O(8) quantum rotors on the kagome bilayer

Each site of the infinite kagome bilayer (one layer directly above the other) has a unit vector n with 8 components, whose squared angular momentum L² has levels l(l + 6). A site has 4 in-plane bonds and 1 interlayer bond.
H = ½ Σ L_i² − 16 Σ_in-plane n_i·n_j − 16 Σ_interlayer n_i·n_j.
Bound the ground-state energy per site, e.

Bounds are rounded outwards (lower ones down, upper ones up). Gaps come from the printed bounds.

Write the coupling as −40n·γn, where the matrix γ has 0.2 on in-plane bonds and 0.2 on interlayer bonds. Then −1 ≤ γ ≤ 1, and dropping L² gives e ≥ −40. Next give each bond the share |γ_ij| of its ends' kinetic energy. Its ground state is rotation invariant, and there it is |γ_ij| times the pendulum L² − 80 cos θ, with cos θ = n_i·n_j, which is tridiagonal on the zonal harmonics C_l, since cos θ C_l = ((l + 6)C_(l+1) + l C_(l−1))/(2l + 6). Its off-diagonal entries are negative, so putting any positive numbers in place of the C_l bounds it by the least ratio of a row's value to its C_l. Successive ratios C_l/C_(l−1) = 0.546, 0.465, 0.398, 0.343, 0.299, 0.273, 0.338, 1, 1, … give at least −43.89. The shares add up to ½ per site, so e ≥ −21.945.

Completing a square gives L_i² ≥ div F_i − F_i² for any tangent field F_i. For a matrix B = b(γ), let F_i be the part of (Bn)_i tangent to the sphere, and s = n_i·(Bn)_i. Then L_i² ≥ 7(B_ii − s) + s² − (Bn)_i², and s² − 7s ≥ −49/4. What is left of H is a quadratic form in unit vectors, which its extreme eigenvalue bounds, so
e ≥ (7/2) tr b − 49/8 − ½ max(b² + 80γ),
with the trace taken per site and the maximum over −1 ≤ γ ≤ 1. Closed walks, with steps u = 0.2 and v = 0.2, give tr γ² = 4u² + v² = 0.2, tr γ³ = 4u³ = 0.032, tr γ⁴ = 28u⁴ + 24u²v² + v⁴ = 0.0848, tr γ⁵ = 60u⁵ + 40u³v² = 0.032 and tr γ⁶ = 264u⁶ + 420u⁴v² + 60u²v⁴ + v⁶ = 0.04768, while tr γ = 0.
b = 7.42 − 5.39γ has tr b = 7.42 and b² + 80γ = 55.0564 + 0.0124γ + 29.0521γ² ≤ 84.121, so e ≥ −22.216.
b = 8.91 − 5.2γ − 2.85γ² has tr b = 8.34 and b² + 80γ = 79.3881 − 12.664γ − 23.747γ² + 29.64γ³ + 8.1225γ⁴ ≤ 80.748, so e ≥ −17.309.
b = 8.96 − 4.56γ − 2.34γ² − 1.48γ³ has tr b = 8.44464 and b² + 80γ = 80.2816 − 1.7152γ − 21.1392γ² − 5.1808γ³ + 18.9732γ⁴ + 6.9264γ⁵ + 2.1904γ⁶ ≤ 80.337, so e ≥ −16.738.
The spherical model's b = √(80 − 80γ) has tr b ≥ 8.63289 by Gauss quadrature, so e ≥ −15.910, which is the spin-wave energy less 49/8, but for rounding and the error of that quadrature.

From above, independent rotors with |ψ|² = exp(κ cos θ) have ⟨cos θ⟩ = m(κ) = I₄(κ)/I₃(κ) and energy (7/8)κm − 40m². At κ = 14, m = 0.77378 and e ≤ −14.470. If |ψ|² is the distribution of the directions of correlated Gaussian vectors, the bound is only −13.680.

The table collects the lower bounds, by the degree of b. Gaps to −14.470 are relative to the best trial state's |e|, 14.470.
method | e ≥ | gap | seconds
single bonds | −21.945 | 52% | –
degree 1 | −22.216 | 54% | 0.005
degree 2 | −17.309 | 20% | 0.007
degree 3 | −16.738 | 16% | 0.009
degree 5 | −16.153 | 12% | 0.02
degree 8 | −15.966 | 10% | 0.1
square root | −15.910 | 10% | 0.1
So −15.910 ≤ e ≤ −14.470. Second-order perturbation theory gives −(2 × 256 + 1/2 × 256)/56 ≈ −11.429, above a trial state. Spin waves give −40 + 7/2 × 8.633 ≈ −9.78, above a trial state.

With N components, the coupling scaled as N(N − 1), and the better lower bound's gap relative to the size of the upper bound:
N | factor | e ≥ (bonds) | e ≥ (square root) | e ≤ | state | gap
2 | 1/28 | −0.865 | −0.738 | −0.642 | product | 15%
3 | 3/28 | −2.478 | −1.960 | −1.746 | product | 12%
5 | 5/14 | −7.98 | −5.97 | −5.39 | product | 11%
9 | 9/7 | −28.13 | −20.28 | −18.47 | product | 9.8%
16 | 30/7 | −92.58 | −65.52 | −60.85 | Gaussian | 7.7%
32 | 124/7 | −380.00 | −265.52 | −255.99 | Gaussian | 3.7%